A wire network of six cells at flux 3/10 per square

· · 1 2 3
4 4 5 5 ·
4 4 6 · ·
4 4 · · ·

Equal digits mark the unit squares of one cell, and thin wires follow the cells' outlines. With f = 3/10 flux quanta per square, bound the lowest eigenvalue λ of (−i d/ds − a)², where a is the vector potential along a wire and junctions are Kirchhoff. In a superconductor, λ sets the Little–Parks shift of Tc.

Bounds are rounded outwards (lower ones down, upper ones up). Percentages come from the printed bounds.

From the picture's lower left corner, the junctions are at A(3, 4), B(4, 4), C(2, 3), D(3, 3), E(4, 3), F(2, 2), G(3, 2), H(2, 1). A ring of length P whose flux is δ from an integer costs at least (2πδ/P)². Share out each wire's kinetic energy among rings:

cells enclosed | wires | P | flux | level | share | share×level ≥
1 | AC AD CD | 4 | 3/10 | 9π²/400 | 1/6 | 0.0370
2 | AB AD BE DE | 4 | 3/10 | 9π²/400 | 1/6 | 0.0370
3 | BE BE′ | 4 | 3/10 | 9π²/400 | 1/6 | 0.0370
4 | CF CH FH | 10 | 9/5 | π²/625 | 1/6 | 0.0026
5 | CD CF DE EG FG | 6 | 3/5 | 4π²/225 | 1/6 | 0.0292
6 | FG FH GH | 4 | 3/10 | 9π²/400 | 1/6 | 0.0370
4, 5 | CD CH DE EG FG FH | 14 | 12/5 | 4π²/1225 | 2/3 | 0.0214
1, 2, 3, 4, 5, 6 | AB AC BE′ CH EG GH | 18 | 18/5 | 4π²/2025 | 1/6 | 0.0032

No wire's shares may exceed 1 in all, and each wire collects share×level from every ring through it. The phase θ is for later.

wire | cells beside it | ℓ | θ = 2πf∫x dy | share used | cost per probability
AB | 2 | 1 | 0 | 1/3 | 0.0370 + 0.0032 = 0.0402
AC | 1 | 2 | −6π/5 | 1/3 | 0.0370 + 0.0032 = 0.0402
AD | 1, 2 | 1 | −9π/5 | 1/3 | 0.0370 + 0.0370 = 0.0740
BE | 2, 3 | 1 | −12π/5 | 1/3 | 0.0370 + 0.0370 = 0.0740
BE′ | 3 | 3 | −3π | 1/3 | 0.0370 + 0.0032 = 0.0402
CD | 1, 5 | 1 | 0 | 1 | 0.0370 + 0.0292 + 0.0214 = 0.0876
CF | 4, 5 | 1 | −6π/5 | 1/3 | 0.0026 + 0.0292 = 0.0318
CH | 4 | 8 | 6π/5 | 1 | 0.0026 + 0.0214 + 0.0032 = 0.0272
DE | 2, 5 | 1 | 0 | 1 | 0.0370 + 0.0292 + 0.0214 = 0.0876
EG | 5 | 2 | −12π/5 | 1 | 0.0292 + 0.0214 + 0.0032 = 0.0538
FG | 5, 6 | 1 | 0 | 1 | 0.0292 + 0.0370 + 0.0214 = 0.0876
FH | 4, 6 | 1 | −6π/5 | 1 | 0.0026 + 0.0370 + 0.0214 = 0.0610
GH | 6 | 2 | −9π/5 | 1/3 | 0.0370 + 0.0032 = 0.0402

The cheapest wire bounds the whole, so λ ≥ 0.0272, set by CH. From above, London's trial state has constant modulus. If its phase winds (0, 0, 0, 2, 1, 0) times around the cells, its loop currents 2πj obey Kirchhoff's equations, with lengths as resistances and winding − flux as the source:

4j₁ − j₂ − j₅ = −3/10
−j₁ + 4j₂ − j₃ − j₅ = −3/10
−j₂ + 4j₃ = −3/10
10j₄ − j₅ − j₆ = 2 − 9/5
−j₁ − j₂ − j₄ + 6j₅ − j₆ = 1 − 3/5
−j₄ − j₅ + 4j₆ = −3/10

Thus j ≈ (−0.0998, −0.1209, −0.1052, 0.0156, 0.0215, −0.0657), and Σj×(right side) ≈ 0.1292. Times 4π², over the total length 25, this gives λ ≤ 0.2041. The windings (0, 0, 1, 2, 1, 0) give the next-lowest value, 0.2974.

Solving on each wire gives an exact count. The levels below k² number Σ⌊kℓ/π⌋ plus the negative pivots of the Hermitian matrix with diagonal Σ cot kℓ and off-diagonals −Σexp(iθ)/sin kℓ.

Here every kℓ is below π, so only the pivots count.

k | pivots, A to H | count
0.2968 | 8.02, 5.89, 6.49, 6.36, 5.78, 7.49, 4.22, 0.0017 | 0
0.2969 | 8.02, 5.89, 6.48, 6.36, 5.78, 7.48, 4.22, −0.0042 | 1

The count gives 0.088090 ≤ λ ≤ 0.088150. The rings reach 31% of that upper bound, and London's exceeds it by 132%.

The three methods at this and other fields:

flux f | rings' bound, best shares | λ | London's bound | windings
1/20 | 0.0157 | 0.0314 to 0.0315 | 0.0332 | (0, 0, 0, 0, 0, 0)
1/10 | 0.0322 | 0.0626 to 0.0627 | 0.0659 | (0, 0, 0, 1, 0, 0)
1/5 | 0.0402 | 0.0818 to 0.0819 | 0.141 | (0, 0, 0, 1, 1, 0)
3/10 | 0.0283 | 0.088090 to 0.088150 | 0.205 | (0, 0, 0, 2, 1, 0)
2/5 | 0.0510 | 0.112 to 0.113 | 0.305 | (0, 1, 0, 2, 1, 0)
1/2 | 0.0595 | 0.0961 to 0.0962 | 0.331 | (0, 1, 0, 3, 1, 1)